Enclosing the natural occupation numbers of cyclooctatetraene

Cyclooctatetraene, C₈H₈, is the planar ring CH–CH–CH–CH–CH–CH–CH–CH, numbered 1 to 8 in that order. The ring atoms lie on a circle in the yz plane, with z pointing from its centre to the middle of C1–C2 and numbers increasing from +z towards +y, and outside bonds are radial. Its bonds, and their symmetric copies, are C1–C2 = 1.35, C2–C3 = 1.47 and C–H = 1.09 Å. Ĥ is the Coulomb Hamiltonian of 8 π electrons (48 more are frozen) in 8 orbitals: π₁² π₂² π₃² π₄² of Hartree–Fock (RHF) in cc-pVDZ, and the 4 virtual π combinations closest to the STO-3G space. Its rounded integrals define a finite-basis problem, not the continuum one. Energies are in mEh, with totals counted from E(RHF) = −307.525 Eh. The Fock levels are π₁ −482, π₂ −401, π₃ −401, π₄ −262, π₅ 113, π₆ 325, π₇ 325 and π₈ 466. Percentages are uncertified weights of vectors in excitations i → a of the RHF determinant (only the largest are listed).

ψ is the lowest of 468 ¹Ag states (in D₂h), and n₁ ≥ … ≥ n₈ are the eigenvalues of its spin-summed one-electron density matrix. Given sharp floors L under its energy and β under the next level, bound them from the energies E and occupations of trial states φ: the normalized Møller–Plesset wavefunctions through a given order. Bounds are rounded outwards. Widths are taken from the printed bounds; other table entries, intermediate steps and diagnostics use unrounded values.

As an exception, sums of occupations come from their rounded bounds. The margin (±) from Weyl's inequality is rounded up.

The second ¹Ag level (66% π₄² → π₅²), rounded down, is β = 112. A verified Cholesky factorization of Ĥ − β plus a rank-one term proves that only ψ lies below it (this step needs the whole matrix, and is not timed below). A converged Temple bound gives L ≈ −106.062. By Eckart, the angle between φ and ψ has sin²θ ≤ (E − L)/(β − L). Half of any orbital's occupation is a probability, sin²α, and no measurement separates two states by more than their angle, so α moves by at most θ. By min–max this holds for each n_k.

Order 2 lies 7.3444 above L, so θ ≤ arcsin √(7.3444/218.062) ≈ 0.1846. Its n₅ = 0.0726 has α = 0.1917, so ψ's lies between 2 sin²(0.1917 − θ) and 2 sin²(0.1917 + θ), in [0.0001, 0.2701]. Its n₄ = 1.9395 has α = 1.3960, so ψ's lies between 2 sin²(1.3960 − θ) and 2, in [1.752, 2]. Weyl's inequality with the trace distance gives only n₅ = 0.0726 ± 0.368, which does not even prove it positive. The last column divides by the uncertified true n₅ = 0.134.
φ | dimension | ms to find φ | E − L | θ ≤ | true θ (uncertified) | n₄ of φ | of ψ | n₅ of φ | of ψ | width/n₅
RHF | 1 | <0.1 | 106 | 0.772 | 0.39 | 2 | [1.027, 2] | 0 | [0, 0.973] | 7.3
order 1 | 47 | 0.2 | 24.2 | 0.340 | 0.20 | 1.9704 | [1.603, 2] | 0.0352 | [0, 0.414] | 3.1
order 2 | 321 | 0.4 | 7.34 | 0.185 | 0.12 | 1.9395 | [1.752, 2] | 0.0726 | [0.0001, 0.2701] | 2.0
order 3 | 465 | 0.4 | 2.49 | 0.108 | 0.072 | 1.9188 | [1.813, 1.982] | 0.0969 | [0.026, 0.209] | 1.4
order 4 | 468 | 0.5 | 0.871 | 0.0633 | 0.044 | 1.9053 | [1.844, 1.952] | 0.1118 | [0.060, 0.177] | 0.87
order 6 | 468 | 0.6 | 0.121 | 0.0236 | 0.018 | 1.8912 | [1.868, 1.912] | 0.1262 | [0.104, 0.151] | 0.35
order 8 | 468 | 0.8 | 0.0217 | 0.00997 | 0.0082 | 1.8859 | [1.876, 1.895] | 0.1312 | [0.121, 0.142] | 0.16

With order 8's θ ≤ 0.00997:
occupation | φ's natural orbital | in φ | α | in ψ
n₁ | 100% π₁ | 1.9498 | 1.4117 | [1.943, 1.956]
n₂, n₃ | degenerate | 1.9303 | 1.3830 | [1.922, 1.938]
n₄ | 100% π₄ | 1.8859 | 1.3296 | [1.876, 1.895]
n₅ | 100% π₅ | 0.1312 | 0.2590 | [0.121, 0.142]
n₆, n₇ | degenerate | 0.0648 | 0.1809 | [0.057, 0.073]
n₈ | 100% π₈ | 0.0429 | 0.1470 | [0.037, 0.049]

The weak occupations, from n₅ on, add up to [0.272, 0.337], while 8 less the others gives [0.273, 0.337]. Between 0.02 and 1.98, a common rule for choosing active orbitals, lie n₁ to n₈, and provably no others. Lowering L by 0.1 would widen n₅ to [0.108, 0.156], by 1 to [0.071, 0.207] and by 10 to [0.004, 0.411].